He₂³⁺ along a magnetic field of 2.4e8 T

Nuclei of charges 2 and 2 are fixed on the z axis at −0.25 and 0.25, at distances r₁ and r₂ from the electron. In atomic units the nonrelativistic electron has H = ½(p + A)² − 500 − 2/r₁ − 2/r₂, with A = 500(−y, x, 0), so B = 1000, and the lowest Landau level is at 0. In the 3D continuum, enclose E, the lowest level with L_z = 0.

Bounds, including those on constants and percentages, are rounded outwards (lower ones down, upper ones up), as are the least and greatest depths. Gaps and percentages come from the printed numbers.

A share 0.17 of p²/2 holds the united charge's level n = 1 at −8/0.17, and lowers the Landau level by 500(1 − √0.83) ≈ 44.5, so E ≥ −91.6.

The Landau level n costs 1000n. Let Vₙ(z) be the attraction's element between levels 0 and n. A unit charge at the origin has V₀ = √500·g, with ζ = √500·|z| and g = √π exp(ζ²) erfc ζ. That peaks at √(500π) ≤ 39.7, where (Vₙ/V₀)² = 1/4, 9/64 and 25/256 for n = 1, 2, 3, and falls as 1/|z| − 0.001/|z|³. On n ≥ 1, a computed matrix norm gives 1/r ≤ 1.61n√B, so the attraction uses at most 4·1.61/√1000 ≤ 0.21 of those levels' cost. Completing the square on them puts E between the lowest levels of the 1D wells V₀ (of all the nuclei) and
  W = V₀ + Y/0.79,  Y = Σ Vₙχₙ over all n ≥ 1.
Freezing z gives χₙ = Vₙ/(1000n), and Schur's test allows the smoothed χₙ = (1000n + ½p_z²)⁻¹Vₙ. The table's Y is summed from unrounded Vₙ.
z | axial attraction | V₀ | V₁ | V₂ | frozen Y | smoothed Y
0 | 16.0 | 15.8 | 0.234 | 0.0099 | 5.5e-5 | 6.1e-5
0.25 | ∞ | 83.3 | 39.6 | 30 | 2.8 | 1.4
0.26 | 204 | 66.6 | 24.5 | 16 | 0.81 | 0.63
0.27 | 104 | 54.9 | 15.7 | 8.5 | 0.30 | 0.30
0.29 | 53.7 | 40.0 | 7.23 | 2.8 | 0.057 | 0.078
0.33 | 28.4 | 25.6 | 2.12 | 0.47 | 0.0046 | 0.0073
0.45 | 12.9 | 12.6 | 0.224 | 0.014 | 5.0e-5 | 6.0e-5
1.05 | 4.04 | 4.03 | 0.00478 | 1.9e-5 | 2.3e-8 | 2.3e-8

The nodes of u″ = −q²u, q² = 2(depth + ε), count the levels below ε. Take ε = −33.1 with the frozen W's greatest depth in each step, and ε = −21.5 with V₀'s least. Start from u′(0) = 0, by symmetry, and carry q and u′/u unrounded.
z | greatest | q | final u′/u | least | q | final u′/u
0 to 0.13 | 21 | 4.92i | 2.78 | 15.7 | 3.41i | 1.42
0.13 to 0.18 | 29.4 | 2.72i | 2.76 | 20.8 | 1.18i | 1.39
0.18 to 0.21 | 40.8 | 3.92 | 2.12 | 29.2 | 3.92 | 0.887
0.21 to 0.23 | 55.7 | 6.72 | 1.16 | 40.5 | 6.16 | 0.121
0.23 to 0.24 | 67.9 | 8.34 | 0.461 | 55.1 | 8.20 | −0.552
0.24 to 0.256 | 86.8 | 10.4 | −1.26 | 66.7 | 9.51 | −2.03
0.256 to 0.27 | 74.2 | 9.07 | −2.47 | 54.8 | 8.16 | −3.05
0.27 to 0.29 | 55.3 | 6.66 | −3.53 | 39.9 | 6.07 | −4.04
0.29 to 0.33 | 40.2 | 3.77 | −4.79 | 25.6 | 2.86 | −5.21
0.33 to 0.39 | 25.7 | 3.85i | −5.46 | 16.7 | 3.10i | −6.72
Beyond 0.39 the depths 16.8 and 0 add a node if u′/u < −5.71 and −6.56. With 0 and 1 nodes in z > 0, −33.1 ≤ E ≤ −21.5.

With fine steps, and χ₁ to χ_N smoothed and used in the trial f(z)(|0⟩ + Σχₙ|n⟩):
N | lower | upper | gap/binding | seconds
0 | −27.04 | −26.83 | 0.78% | 0.5
1 | −27.004 | −26.915 | 0.33% | 0.5
3 | −26.994 | −26.939 | 0.20% | 0.5
10 | −26.991 | −26.947 | 0.16% | 0.5
40 | −26.990 | −26.949 | 0.15% | 0.5
Relative gaps use the electron's binding energy at the best upper bound, 26.949, or about 733 eV. The adiabatic approximation, which keeps V₀ alone, has its level between −26.833 and −26.831. So the fine steps account for a gap of at most 0.0075%, and that approximation misses between 0.43% and 0.60% of the binding. The binding energy is overstated 3.4 times by the shared kinetic energy.

The adiabatic state has ⟨V₀⟩ ≈ 31.6 and √⟨z²⟩ ≈ 0.258 (uncertified), and rms distance from the axis √(2/1000) ≈ 0.0447.

At spacing R the nuclei repel with 4/R:
R | E from | to | total from | to
0.125 | −43.80 | −43.70 | −11.80 | −11.70
0.25 | −35.42 | −35.35 | −19.42 | −19.35
0.375 | −30.19 | −30.14 | −19.53 | −19.47
0.5 | −26.99 | −26.94 | −18.99 | −18.94
0.75 | −23.80 | −23.75 | −18.47 | −18.41
1 | −22.54 | −22.49 | −18.54 | −18.49
2 | −21.31 | −21.26 | −19.31 | −19.26
So the total has a local minimum between R = 0.25 and 0.5. A lone He⁺ with L_z = 0 has its lowest level between −20.29 and −20.26, below every total here.